Order of two Bloch levels at Γ in a monoclinic lattice with space group Pc

A particle in the infinite continuum has H = −∇² + V, with

V = 0.4 C₁ − 0.4 C₂ + 0.4 C₃ + 0.3 C₄
C₁ = cos x
C₂ = sin x
C₃ = cos x cos y
C₄ = sin y sin z

The coordinates are the phases bᵢ·r of the cell's reciprocal basis, so ∇² = ∂x² + 0.5∂x∂z + 0.75∂y² + 2∂z², with energies in units of ħ²b₁²/2m. Reciprocal vectors G = (h, j, l) have integer entries, and |G|² = h² + 0.5hl + 0.75j² + 2l².

At Bloch vector k = (0, 0, 0), sector A is odd under (x, y, z) → (x, −y, z + π). Sector B is even under (x, −y, z + π). Bound their lowest levels, E_A and E_B, and Δ = E_B − E_A.

Bounds are rounded outwards (lower ones down, upper ones up). Percentages, and bounds on Δ for this V, come from the printed numbers.

Term by term V ≥ −(0.4×1 + 0.4×1 + 0.4×1 + 0.3×1) = −1.5, and subdividing the cell proves V ≥ v = −1.01.

Sector A has symmetrized waves of kinetic energy 0.75, 1.75, 1.75, …, of which 13 are needed.

function | kinetic energy t | mean square
f₁ = sin y | 0.75 | 1/2
f₂ = sin x sin y | 1.75 | 1/4
f₃ = cos x sin y | 1.75 | 1/4
f₄ = sin z | 2 | 1/2
f₅ = cos(x − z) | 2.5 | 1/2
f₆ = cos(x + z) | 3.5 | 1/2
f₇ = cos x sin 2y | 4 | 1/4
f₈ = sin 2x sin y | 4.75 | 1/4
f₉ = cos 2x sin y | 4.75 | 1/4
f₁₀ = cos 2y sin z | 5 | 1/4
f₁₁ = cos(x − z) cos 2y | 5.5 | 1/4
f₁₂ = cos(x + z) cos 2y | 6.5 | 1/4
f₁₃ = sin 2x sin 2y | 7 | 1/4

C₁f₁ = f₃
C₂f₁ = f₂
C₃f₁ = (1/2) f₇
C₄f₁ = (1/2) f₄ − (1/2) f₁₀
Vf₁ = −0.4 f₂ + 0.4 f₃ + 0.15 f₄ + 0.2 f₇ − 0.15 f₁₀
C₁f₂ = (1/2) f₈
C₂f₂ = (1/2) f₁ − (1/2) f₉
C₃f₂ = (1/4) f₁₃
C₄f₂ = (1/4) f₅ − (1/4) f₆ − (1/4) f₁₁ + (1/4) f₁₂
Vf₂ = −0.2 f₁ + 0.075 f₅ − 0.075 f₆ + 0.2 f₈ + 0.2 f₉ − 0.075 f₁₁ + 0.075 f₁₂ + 0.1 f₁₃

So f₁ has energy θ = 0.75, and squared couplings (after normalization) w₂ = 0.4²/2 = 0.08, w₃ = 0.4²/2 = 0.08, w₄ = 0.15² = 0.0225, w₇ = 0.2²/2 = 0.02 and w₁₀ = 0.15²/2 = 0.01125. Orthogonal to f₁ and f₂, H ≥ t + v ≥ 1.75 − 1.01 = 0.74. So E = 0.402 is a lower bound if the Schur complement of H − E on f₁ and f₂ is nonnegative. Each other function lowers that by at most the product of its couplings over t + v − E, which leaves 1/2 × [[a, b], [b, c]], with
a = 0.348 − 0.08/0.338 − 0.0225/0.588 − 0.02/2.588 − 0.01125/3.588 ≥ 0.0621
c = 0.674 − 0.005625/1.088 − 0.005625/2.088 − 0.04/3.338 − 0.0028125/4.088 − 0.0028125/5.088 − 0.005/5.588 ≥ 0.652
b = −0.2
As a > 0 and ac ≥ b², E_A ≥ 0.402. From above, f₁ + u f₂ has energy (0.75 − 0.4 u + 0.875 u²)/(1 + 0.5 u²), and u = 0.37 gives E_A ≤ 0.676.

Sector B starts at t = 0, 0.75, 1, …, of which eleven are needed.

function | t | mean square
g₁ = 1 | 0 | 1
g₂ = cos y | 0.75 | 1/2
g₃ = cos x | 1 | 1/2
g₄ = sin x | 1 | 1/2
g₅ = cos x cos y | 1.75 | 1/4
g₆ = sin y sin z | 2.75 | 1/4
g₇ = sin(x − z) sin y | 3.25 | 1/4
g₈ = cos 2x | 4 | 1/2
g₉ = sin 2x | 4 | 1/2
g₁₀ = sin(x + z) sin y | 4.25 | 1/4
g₁₁ = cos 2x cos y | 4.75 | 1/4

C₁g₁ = g₃
C₂g₁ = g₄
C₃g₁ = g₅
C₄g₁ = g₆
Vg₁ = 0.4 g₃ − 0.4 g₄ + 0.4 g₅ + 0.3 g₆
C₁g₃ = (1/2) g₁ + (1/2) g₈
C₂g₃ = (1/2) g₉
C₃g₃ = (1/2) g₂ + (1/2) g₁₁
C₄g₃ = −(1/2) g₇ + (1/2) g₁₀
Vg₃ = 0.2 g₁ + 0.2 g₂ − 0.15 g₇ + 0.2 g₈ − 0.2 g₉ + 0.15 g₁₀ + 0.2 g₁₁

Here θ = 0, and w₃ = 0.4²/2 = 0.08, w₄ = 0.4²/2 = 0.08, w₅ = 0.4²/4 = 0.04 and w₆ = 0.3²/4 = 0.0225. Keeping g₁ and g₃, with E = −0.362 below 0.75 − 1.01:
a = 0.362 − 0.08/0.352 − 0.04/1.102 − 0.0225/2.102 ≥ 0.0877
c = 0.681 − 0.02/0.102 − 0.005625/2.602 − 0.04/3.352 − 0.005625/3.602 − 0.01/4.102 ≥ 0.4668
b = 0.2
As a > 0 and ac ≥ b², E_B ≥ −0.362. From above, g₁ + u g₃ has energy (0.4 u + 0.5 u²)/(1 + 0.5 u²), and u = −0.37 gives E_B ≤ −0.074.

So far −1.038 ≤ Δ ≤ −0.476, which already puts B lower. Now let P project on a sector's n functions of least kinetic energy, listed above or not. Ritz's upper bound ignores the rest. Schur's lower bound keeps the couplings to them, but lowers V to −1.01 among them. Aronszajn's lowers W = V + 1.01 ≥ 0 to WP(PWP)⁻¹PW, and also bounds the second level, which Temple's inequality needs.

sector | n | Ritz (upper) | Schur | Aronszajn | Temple | (upper − best lower)/splitting | time
A | 1 | 0.75 | 0.32 | 0.40 | no bound | 46% | 4 ms
A | 3 | 0.610 | 0.548 | 0.552 | 0.445 | 7.7% | 4 ms
A | 7 | 0.594 | 0.576 | 0.577 | 0.551 | 2.2% | 7 ms
A | 16 | 0.5857 | 0.5791 | 0.5793 | 0.5651 | 0.84% | 6 ms
A | 39 | 0.580527 | 0.580476 | 0.580476 | 0.580178 | 0.0067% | 17 ms
A | 86 | 0.58048121 | 0.58048076 | 0.58048076 | 0.58047597 | 5.9×10⁻⁵% | 28 ms
B | 1 | 0.00 | −0.43 | −0.35 | no bound | 46% | 4 ms
B | 4 | −0.142 | −0.207 | −0.197 | −0.279 | 7.3% | 5 ms
B | 9 | −0.1724 | −0.1791 | −0.1785 | −0.2019 | 0.80% | 5 ms
B | 21 | −0.17737 | −0.17752 | −0.17751 | −0.17849 | 0.018% | 7 ms
B | 48 | −0.177481 | −0.177493 | −0.177493 | −0.177615 | 0.0016% | 11 ms

Hence −0.75797421 ≤ Δ ≤ −0.75796176, and B is lower. Among all the levels at this k (uncertified), E_A is band 3 and E_B is band 1.

First-order perturbation theory gives Δ = −0.75. Second order gives 0.75 − 0.16/1 − 0.0225/1.25 − 0.02/3.25 − 0.01125/4.25 ≈ 0.563 for A, which is provably too low, by about 2.3% of |Δ|. For B it gives 0 − 0.16/1 − 0.04/1.75 − 0.0225/2.75 ≈ −0.191, which is provably too low, by about 1.8% of |Δ|.

With λV in place of V, the two unrounded second-order sums predict Δ ≈ −0.75 − 0.004238 λ².

λ | predicted | certified Δ
−1 | −0.754 | [−0.758, −0.757]
0.25 | −0.750 | [−0.751, −0.750]
0.5 | −0.751 | [−0.752, −0.751]
1 | −0.754 | [−0.758, −0.757]
2 | −0.767 | [−0.793, −0.792]
4 | −0.818 | [−0.881, −0.880]